Bazley's bounds for two particles on a sphere, with dipolar repulsion

Two spin-½ fermions on the surface of a sphere in ℝ³ have H = −½(∇₁² + ∇₂²) + V, with V = 8/r³ along the chord r, for unit radius. E is the lowest level of symmetry ³P°, whose states are functions of r times z₁ − z₂.

Bounds are rounded outwards (lower ones down, upper ones up); a tiny safety margin can shift even round values. Gaps come from the printed numbers.

Write the state as f(r) times the free state with orbital momenta 0 and 1. On f, H = 1 + K + V, and means ⟨…⟩ have the weight r³ on [0, 2]. Here Krᵏ = ¼k(k + 4) rᵏ − k(k + 2) rᵏ⁻², so Kr² = −8 + 3r² and Kr⁴ = −24r² + 8r⁴. ⟨Krᵏ⟩ = 0 and ⟨r⟩ = 8/5 give ⟨r⁻³⟩ = 1/2, ⟨r⁻¹⟩ = 2/3, ⟨r²⟩ = 8/3, ⟨r³⟩ = 32/7, ⟨r⁴⟩ = 8, ⟨r⁵⟩ = 128/9, ⟨r⁶⟩ = 128/5, ⟨r⁷⟩ = 512/11, ⟨r⁸⟩ = 256/3, ⟨r⁹⟩ = 2048/13 and ⟨r¹¹⟩ = 8192/15.

K has eigenfunctions f₀ = 1, f₁ = 1 − (3/8)r² and f₂ = 1 − r² + (5/24)r⁴, at 0, 3 and 8, and ⟨f₁²⟩ = ⟨1 − (3/4)r² + (9/64)r⁴⟩ = 1 − 2 + 9/8 = 1/8 and ⟨f₂²⟩ = ⟨1 − 2r² + (17/12)r⁴ − (5/12)r⁶ + (25/576)r⁸⟩ = 1 − 16/3 + 34/3 − 32/3 + 100/27 = 1/27. If P projects on the first n, Schwarz's inequality gives Bazley's V ≥ P(PV⁻¹P)⁻¹P. K plus this smaller operator is an n × n matrix with all other levels untouched, so its levels are lower bounds. V⁻¹ = r³/8 needs
⟨f₀|r³|f₀⟩ = ⟨r³⟩ = 32/7
⟨f₀|r³|f₁⟩ = ⟨r³ − (3/8)r⁵⟩ = 32/7 − 16/3 = −16/21
⟨f₁|r³|f₁⟩ = ⟨r³ − (3/4)r⁵ + (9/64)r⁷⟩ = 32/7 − 32/3 + 72/11 = 104/231
⟨f₀|r³|f₂⟩ = ⟨r³ − r⁵ + (5/24)r⁷⟩ = 32/7 − 128/9 + 320/33 = 32/693
⟨f₁|r³|f₂⟩ = ⟨r³ − (11/8)r⁵ + (7/12)r⁷ − (5/64)r⁹⟩ = 32/7 − 176/9 + 896/33 − 160/13 = −1264/9009
⟨f₂|r³|f₂⟩ = ⟨r³ − 2r⁵ + (17/12)r⁷ − (5/12)r⁹ + (25/576)r¹¹⟩ = 32/7 − 256/9 + 2176/33 − 2560/39 + 640/27 = 3488/27027.
Normalized, V⁻¹ ≈ [[0.5714, −0.2694, 0.02999], [−0.2694, 0.4502, −0.2578], [0.02999, −0.2578, 0.4356]], which is inverted before rounding.
n = 1 gives the level 8/(32/7) ≈ 1.750 < 3, so E − 1 ≥ 1.750.
For n = 2, inverting and adding K gives [[2.4375, 1.4584], [1.4584, 6.0938]], with lowest eigenvalue 4.26565 − √(1.82815² + 1.4584²) ≈ 1.927 < 8, so E − 1 ≥ 1.927.
For n = 3, inverting and adding K gives [[2.8037, 2.3699, 1.2094], [2.3699, 8.3625, 3.0102], [1.2094, 3.0102, 11.9939]], with lowest eigenvalue 1.929 < 15, so E − 1 ≥ 1.929.

From above, ⟨1/r³ − (3/8)/r⟩ = 1/2 − 1/4 = 1/4 and ⟨1/r³ − (3/4)/r + (9/64)r⟩ = 1/2 − 1/2 + 9/40 = 9/40 give the Ritz matrix [[4.000, 5.657], [5.657, 17.400]], with lowest eigenvalue 10.7 − √(6.7² + 5.657²) ≈ 1.931. Here are the bounds on E − 1, with gaps relative to V's shift of this level, about 1.93.
n | lower | upper | gap
1 | 1.750 | 4.001 | 117%
2 | 1.9270 | 1.9314 | 0.23%
4 | 1.92947 | 1.93044 | 0.050%
8 | 1.929667 | 1.929702 | 0.0018%
16 | 1.929684523 | 1.929684549 | 1.3×10⁻⁶%
32 | 1.92968453605 | 1.92968453624 | 9.8×10⁻⁹%
Altogether 2.92968453605 ≤ E ≤ 2.92968453624.